A spin-5 Bose gas with collision energies 0, 2, 6, 7, 8, 9: bounds for all particle numbers

N bosons of spin f = 5 share one spatial mode, so each has 11 states. With n_F the number of pairs of total spin F = 0, 2, 4, 6, 8, 10,
H = 2 n₂ + 6 n₄ + 7 n₆ + 8 n₈ + 9 n₁₀.
Bound the ground-state energy E_N for every N, and the energy per pair e = lim 2E_N/N².

Bounds are rounded outwards (lower ones down, upper ones up), and the certificate's constant and x_F terms down. Gaps and percentages come from the printed numbers, and pair fractions are rounded to sum to 1.

The energy per pair is linear in the fractions x_F of pairs with each F, and any condensate bounds it from above. In one Zeeman state the x_F are squared Clebsch–Gordan coefficients, and the energies are about 9 for |5⟩, 8.526 for |4⟩, 8.089 for |3⟩, 7.702 for |2⟩, 6.872 for |1⟩ and 6.523 for |0⟩. The lowest has x = (1/11, 50/429, 18/143, 80/561, 490/2717, 15876/46189). Among all superpositions of two Zeeman states, the following have the two lowest interior minima. The state √p |5⟩ + √(1 − p) |−5⟩ has 9 p² + 9 (1 − p)² + (263740/46189) p(1 − p), which is 547571/92378 ≤ 5.9276 at p = 1/2. The state √p |1⟩ + √(1 − p) |−1⟩ has at most 6.87168 p² + 6.87168 (1 − p)² + 11.28106 p(1 − p), which is at most 6.2562 at p = 1/2. A search over all 11 amplitudes finds nothing below the best of these, so e ≤ 5.9276, with x ≈ (0.091, 0.262, 0.126, 0.020, 0.001, 0.500).

For k = 1, …, 10, the rank-k multipole's square, N + 2 Σ R_k(F) n_F with the 6j symbol R_k(F) = 11{5 5 F; 5 5 k}, isn't negative. So G_k = Σ R_k(F) x_F ≥ −1/(N − 1), which tends to 0. Minimizing over the x_F under such conditions bounds e from below. Start from e ≥ 0 at x₀ = 1, and each time impose the violated one that gains most. Only the closest runners-up are named, and bounds come from the unrounded minima.
1. G₁ = (−30 x₀ − 27 x₂ − 20 x₄ − 9 x₆ + 6 x₈ + 25 x₁₀)/30 is −1 there. Imposing G₁ ≥ 0 gives e ≥ 4.9090, at x₀ = 5/11 and x₁₀ = 6/11. In its place, G₃ (which was −1.0) would give 4.4192, G₉ (which was −1.0) would give 1.7931 and G₅ (which was −1.0) would give 1.7528.
2. G₃ = (−2730 x₀ − 1232 x₂ + 805 x₄ + 1036 x₆ − 924 x₈ + 900 x₁₀)/2730 is −25/91 there. Imposing G₃ ≥ 0 gives e ≥ 5.8451, at x₂ = 50/117, x₆ = 25/306 and x₁₀ = 217/442. In its place, G₉ (which was −0.45) would give 5.5556, G₅ (which was −0.42) would give 5.4984 and G₇ (which was −0.45) would give 5.3790.
3. G₆ = (13260 x₀ − 5066 x₂ + 2040 x₄ − 1271 x₆ + 4614 x₈ + 225 x₁₀)/13260 is −0.163 there. Imposing G₆ ≥ 0 gives e ≥ 5.9164, at x₀ ≈ 0.079, x₂ ≈ 0.282, x₄ ≈ 0.133 and x₁₀ ≈ 0.506. In its place, G₈ (which was −0.16) would give 5.9020.
4. G₈ = (41990 x₀ − 18734 x₂ + 6460 x₄ + 14611 x₆ + 2001 x₈ + 25 x₁₀)/41990 is −0.026 there. Imposing G₈ ≥ 0 gives e ≥ 5.9180, at x₀ ≈ 0.0875, x₂ ≈ 0.2727, x₄ ≈ 0.0899, x₆ ≈ 0.0576 and x₁₀ ≈ 0.4923.
5. G₅ = (−156 x₀ + 22 x₂ + 40 x₄ − 59 x₆ + 66 x₈ + 9 x₁₀)/156 is −0.0194 there. Imposing G₅ ≥ 0 gives e ≥ 5.9244, at x₀ ≈ 0.091, x₂ ≈ 0.263, x₄ ≈ 0.126, x₆ ≈ 0.019 and x₁₀ ≈ 0.501. In its place, G₉ (which was −0.0073) would give 5.9244.
All 10 now hold. As Σ x_F = 1,
2 x₂ + 6 x₄ + 7 x₆ + 8 x₈ + 9 x₁₀ ≥ 5.92442 + 2.0084 G₁ + 4.1937 G₃ + 0.60708 G₈ + 0.32949 G₅ + 2.92497 x₈,
so for every N, 5.92442 N(N − 1) − 7.13867 N ≤ 2E_N ≤ (547571/92378) N(N − 1). This certificate is rounded.

Unrounded, the best condensate has, for k ≤ 8, G₁ = 0, G₂ ≈ 0.58, G₃ = 0, G₄ ≈ 0.15, G₅ = 0, G₆ ≈ 0.017, G₇ = 0, G₈ ≈ 0.00060. With its energy rounded up to 5.9276, the excess of 0.00318 over 5.92442 comes from the certificate's terms (multiplier times value in the unrounded state), led by 2.92497·0.000920 for x₈ (85%) and 0.60708·0.000595 for G₈ (11%). The other 4% is rounding.

Any q of the bosons have at least the q-particle ground energy, so that energy per pair also bounds e. It can be taken for the plain H, or after subtracting the best multiples of the G_k.
q | levels | e ≥, plain | e ≥, with G_k | gap | time
2 | 6 | 0.0000 | 5.9244 | 0.24% | 1 ms
3 | 18 | 4.0566 | 5.9244 | 0.24% | 0.1 s
4 | 55 | 4.0566 | 5.9245 | 0.23% | 0.5 s
6 | 338 | 4.8282 | 5.9258 | 0.13% | 2 s
Gaps are shares of 80/11 − 5.9276, the gain over the mean pair energy. So 5.9258 ≤ e ≤ 5.9276, with the lower bound from the row q = 6, whose own certificate isn't printed. With the energy capped at that upper bound, the linear program proves that the optimal condensate has 0.090 ≤ x₀ and a spin per boson, √(30 G₁), of at most 0.17.

At finite N, the bounds on E_N are:
N | ≥ (same certificate) | ≥ (linear program at this N) | ≤ (diagonalization) | ≤ (condensate)
5 | 41.3 | 43.3 | 48.3 | 59.3
6 | 67.4 | 69.3 | 72.5 | 89.0
8 | 137.3 | 138.8 | 144.3 | 166.0
9 | 181.1 | 182.7 | 191.8 | 213.4
12 | 348.1 | 349.9 | 358.9 | 391.3